Moment hierarchy for the transverse-field Ising ferromagnet on the body-centred tetragonal lattice, J = (−0.2, −1), h = 5

Spins 1/2 with Pauli matrices X, Y, Z sit on the infinite body-centred tetragonal lattice (square layers, each over the squares' centres of the last). Its 3D cell has one site (A), and A(0,0,1) is A shifted by (0,0,1) cells. Each cell's six bonds form two symmetry classes:
class 1, J₁ = −0.2: A–A(0,0,1), A–A(1,−1,0) (in a layer, making sheets)
class 2, J₂ = −1: A–A(1,0,0), A–A(0,1,0), A–A(1,0,1), A–A(0,1,1) (between layers, making a connected net)
H = Σ J ZᵢZⱼ − h Σ Xᵢ counts each bond once, with h = 5. Bound the ground-state energy per site, e.

Bounds and proved ranges are rounded outwards (lower ends down, upper ends up). Gaps and percentages come from the printed numbers.

Let z₁, z₂ be the means of ⟨ZZ⟩ over each class and x that of ⟨X⟩ over the sites. Then e = −0.4 z₁ − 4z₂ − 5x. Squares give a first bound. Products are symmetrized, so that anticommuting strings cancel, and a string outside H is bounded by ±1.
Call A site 0 and A(0,0,1), A(0,0,−1), A(1,−1,0), A(−1,1,0), A(1,0,0), A(−1,0,0), A(0,1,0), A(0,−1,0), A(1,0,1), A(−1,0,−1), A(0,1,1), A(0,−1,−1) sites 1 to 12, with T₁ = Z₀Z₁+Z₀Z₂+Z₀Z₃+Z₀Z₄, T₂ = Z₀Z₅+Z₀Z₆+Z₀Z₇+Z₀Z₈+Z₀Z₉+Z₀Z₁₀+Z₀Z₁₁+Z₀Z₁₂ and T₃ = X₀. For V = −1.37 + 0.04 T₁ + 0.11 T₂ + T₃,
  0 ≤ V² = 1.8769 − 0.1096 T₁ − 0.3014 T₂ − 2.74 T₃ + 0.0016 T₁² + 0.0088 T₁T₂ + 0.08 T₁T₃ + 0.0121 T₂² + 0.22 T₂T₃ + T₃².
On average T₁ = 4z₁, T₂ = 8z₂, T₃ = x, T₁² ≤ 16, T₁T₂ ≤ 16 + 16z₂, T₁T₃ = 0, T₂² ≤ 48 + 16z₁, T₂T₃ = 0 and T₃² = 1, so −0.2448 z₁ − 2.2704 z₂ − 2.74 x ≥ −3.6241.
Multiplying by 1.762 gives e ≥ −6.38567 + R, with the remainder R = 0.03134 z₁ + 0.00045 z₂ − 0.17212 x (rounded away from zero). Since z₁ ≥ −1, z₂ ≥ −1 and x ≤ 1, R ≥ −0.20391. So e ≥ −6.5896.

Any state bounds e from above. These repeat a unit along the given cell vectors, perhaps with commuting or disjoint gates on top, so that interval arithmetic can evaluate them on the infinite lattice.
optimized unit | repeated by | e ≤
one unentangled spin | (1,0,0) (0,1,0) (0,0,1) | −5.8204
one spin with 6 commuting gates exp(−iθSᶻSᶻ), one a bond, in local axes | (1,0,0) (0,1,0) (0,0,1) | −5.8344
one 16-site cluster | (3,0,2) (1,−1,−2) (0,2,0) | −5.8273
one 16-site cluster joined by four 4-site gates | (3,0,2) (1,−1,−2) (0,2,0) | −5.8310

The matrix ⟨P†Q⟩ over any list of operators is positive semidefinite in every state. A ground state averaged over symmetries keeps its energy, so entries can be equated under translations and 16 point operations, and many vanish or coincide by spin symmetries and time reversal. Optimizing over the remaining entries, or moments, is a semidefinite program, whose dual certificate is verified in interval arithmetic. The list is centred on A, with 1 included, and reach is the sum of an operator's sites' distances from the centre, in bonds. For example, with A, A(0,0,1), A(1,0,0), A(0,0,−1) as sites 0 to 3, the matrix's real part includes
P \ Q | Z₀ | Z₁ | Z₂ | Z₃ | iY₀
Z₀ | 1 | z₁ | z₂ | z₁ | x
Z₁ | z₁ | 1 | ⟨Z₁Z₂⟩ | ⟨Z₁Z₃⟩ | 0
Z₂ | z₂ | ⟨Z₁Z₂⟩ | 1 | z₂ | 0
Z₃ | z₁ | ⟨Z₁Z₃⟩ | z₂ | 1 | 0
iY₀ | x | 0 | 0 | 0 | 1

rung | operators added (how many) | moments | e ≥ | relative gap to −5.8344 | uncertified z₁, z₂, x | seconds
1 | X, Y, Z to reach 1 (39); H's own bond strings to reach 1 (12) | 35 | −5.9427 | 1.9% | 0.64, 0.65, 0.61 | <0.1
2 | X, Y, Z to reach 2 (165); H's own bond strings to reach 2 (36) | 180 | −5.8806 | 0.79% | 0.65, 0.66, 0.59 | 0.2
3 | other Pauli strings on bonds to reach 2 (288) | 898 | −5.8470 | 0.22% | 0.65, 0.66, 0.59 | 2
4 | X, Y, Z to reach 3 (441); H's own bond strings to reach 4 (216) | 2109 | −5.8424 | 0.14% | 0.66, 0.66, 0.58 | 21

Starting from rung 3's −5.8470, each group of operators is either dropped or extended by one shell, and the extensions' gains were used to choose rung 4:
operators | e ≥ if dropped | next reach (how many) | moments | e ≥ if extended
X, Y, Z | −5.8696 | 3 (441) | 1470 | −5.8426
H's own bond strings | −5.8470 | 3 (120) | 1196 | −5.8466
other Pauli strings on bonds | −5.8806 | not run | – | –
Dropping other Pauli strings on bonds costs most, 0.0336 or 267% of that rung's gap. Of the extensions that were run, that of X, Y, Z gains most, 0.0044 or 35% of that rung's gap.

Rung 4 raises the −6.5896 worked out above to −5.8424, with a separate certificate that isn't printed. So −5.8424 ≤ e ≤ −5.8344, which is 0.0140 to 0.0220 below the unentangled state's −5.8204. Quantum Monte Carlo on 1000 sites at temperature 1/10 gives an uncertified −5.8350 ± 0.0018. Minimizing and maximizing a mean under rung 3 and e ≤ −5.8344 bounds it too.
symmetry-averaged mean | rung 4, uncertified | best trial state | proved range
z₁ | 0.657 | 0.663 | 0.584 to 0.718
z₂ | 0.664 | 0.668 | 0.595 to 0.722
x | 0.585 | 0.580 | 0.532 to 0.644
ZZ on A–A(1,1,1) (2 steps) | 0.657 | not run | 0.580 to 0.720
ZZ on A–A(1,−1,1) (2 steps) | 0.655 | not run | 0.580 to 0.718
ZZ on A–A(2,1,1) (3 steps) | 0.654 | not run | 0.578 to 0.719
ZZ on A–A(2,−1,−1) (3 steps) | 0.653 | not run | not run

At other values of h, rung 3 and a state with commuting gates, its repeating unit and angles chosen afresh for each row, give these bounds, beside the rung's uncertified means:
h | e ≥ | e ≤ | relative gap | z₁ | z₂ | x | ZZ on A–A(1,1,1)
2 | −4.6281 | −4.6276 | 0.011% | 0.95 | 0.95 | 0.23 | 0.95
3 | −4.9151 | −4.9131 | 0.041% | 0.88 | 0.88 | 0.35 | 0.88
4 | −5.3205 | −5.3147 | 0.11% | 0.78 | 0.79 | 0.47 | 0.78
6 | −6.4976 | −6.4751 | 0.35% | 0.49 | 0.50 | 0.71 | 0.49
7 | −7.2746 | −7.2409 | 0.47% | 0.30 | 0.32 | 0.84 | 0.29
9 | −9.1371 | −9.1216 | 0.17% | 0.05 | 0.08 | 0.98 | 0.05